Five strictly correlated dipoles in a harmonic wire

On a continuous line, ρ is the density of oscillator levels of unit length, occupied by 1 in n = 0, 2 in n = 2 and 2 in n = 3. Pairs at distance d repel with w = 1/d³. V is the least mean repulsion of any plan, a joint distribution of the five positions with density ρ.

Bounds on the repulsion are rounded outwards (lower ones down, upper ones up), but the terms of a sum to the nearest. Gaps come from the printed numbers.

Let N(x) be the mean number to the left of x. For falling, convex w, Seidl's plan is optimal (Colombo, De Pascale and Di Marino): draw t uniformly from (0, 1), and put the dipoles where N(x) = t, t + 1, t + 2, t + 3 and t + 4. It keeps the count in every interval as steady as whole numbers allow. Here the dipoles' territories meet at x = −1.70, −0.45, 0.45 and 1.70.

To bound its energy, cut t into K equal slices. Since w is convex, a pair's mean repulsion in a slice is at least w at its mean distance (Jensen), and at most the chord of w there, drawn across all distances that the positions' ranges allow (w at the least, if they are unbounded). For K = 5, with the chords from unrounded positions:
t | ranges of the positions | mean positions | repulsion ≥ | ≤
0 to 0.2 | −∞ to −2.46, −1.70 to −1.52, −0.45 to −0.27, 0.45 to 0.66, 1.70 to 1.86 | −2.727, −1.613, −0.358, 0.552, 1.780 | 0.723 + 0.075 + 0.028 + 0.011 + 0.506 + 0.099 + 0.026 + 1.327 + 0.102 + 0.540 ≥ 3.43 | 5.67
0.2 to 0.4 | −2.46 to −2.20, −1.52 to −1.29, −0.27 to −0.09, 0.66 to 0.95, 1.86 to 2.02 | −2.32, −1.41, −0.18, 0.79, 1.94 | 1.327 + 0.102 + 0.033 + 0.013 + 0.537 + 0.094 + 0.027 + 1.096 + 0.105 + 0.658 ≥ 3.99 | 5.35
0.4 to 0.6 | −2.20 to −2.02, −1.29 to −0.95, −0.09 to 0.09, 0.95 to 1.29, 2.02 to 2.20 | −2.1094, −1.1226, 0.0000, 1.1226, 2.1094 | 1.0407 + 0.1065 + 0.0296 + 0.0133 + 0.7068 + 0.0884 + 0.0296 + 0.7068 + 0.1065 + 1.0407 ≥ 3.86 | 5.46
0.6 to 0.8 | −2.02 to −1.86, −0.95 to −0.66, 0.09 to 0.27, 1.29 to 1.52, 2.20 to 2.46 | −1.94, −0.79, 0.18, 1.41, 2.32 | 0.658 + 0.105 + 0.027 + 0.013 + 1.096 + 0.094 + 0.033 + 0.537 + 0.102 + 1.327 ≥ 3.99 | 5.35
0.8 to 1 | −1.86 to −1.70, −0.66 to −0.45, 0.27 to 0.45, 1.52 to 1.70, 2.46 to ∞ | −1.780, −0.552, 0.358, 1.613, 2.727 | 0.540 + 0.102 + 0.026 + 0.011 + 1.327 + 0.099 + 0.028 + 0.506 + 0.075 + 0.723 ≥ 3.43 | 5.67

Averaging over the slices, with the last upper bound standing for V in gap/V:
K | V ≥ | V ≤ | gap/V | time
1 | 3.46 | no bound | – | 0.03 s
2 | 3.65 | 25.49 | 574% | 0.04 s
5 | 3.740 | 5.500 | 46% | 0.09 s
20 | 3.798 | 3.904 | 2.8% | 0.2 s
100 | 3.8036 | 3.8089 | 0.14% | 1 s
500 | 3.80396 | 3.80430 | 0.0089% | 7 s

The dual certificate is the Kantorovich potential u, whose slope at x is the leftward force from the other dipoles when one is at x. With u(−∞) = 0, uncertified and from unrounded positions:
x | ρ | N(x) | the others | u′ | u
−3 | 0.11 | 0.026 | −1.7, −0.4, 0.5, 1.7 | 1.08 | 0.54
−2.5 | 0.55 | 0.174 | −1.5, −0.3, 0.6, 1.8 | 3.81 | 1.65
−2 | 1.2 | 0.625 | −0.9, 0.1, 1.3, 2.2 | 2.26 | 3.66
−1.5 | 0.99 | 1.222 | −2.4, −0.2, 0.7, 1.9 | −2.81 | 3.92
−1 | 0.55 | 1.569 | −2.0, 0.1, 1.2, 2.2 | 0.01 | 2.89
−0.5 | 1.0 | 1.949 | −1.7, 0.4, 1.7, 2.8 | 3.41 | 3.90
0 | 1.1 | 2.500 | −2.1, −1.1, 1.1, 2.1 | 0.00 | 5.10
0.5 | 1.0 | 3.051 | −2.8, −1.7, −0.4, 1.7 | −3.41 | 3.90
1 | 0.55 | 3.431 | −2.2, −1.2, −0.1, 2.0 | −0.01 | 2.89
1.5 | 0.99 | 3.778 | −1.9, −0.7, 0.2, 2.4 | 2.81 | 3.92
2 | 1.2 | 4.375 | −2.2, −1.3, −0.1, 0.9 | −2.26 | 3.66
2.5 | 0.55 | 4.826 | −1.8, −0.6, 0.3, 1.5 | −3.81 | 1.65
3 | 0.11 | 4.974 | −1.7, −0.5, 0.4, 1.7 | −1.08 | 0.54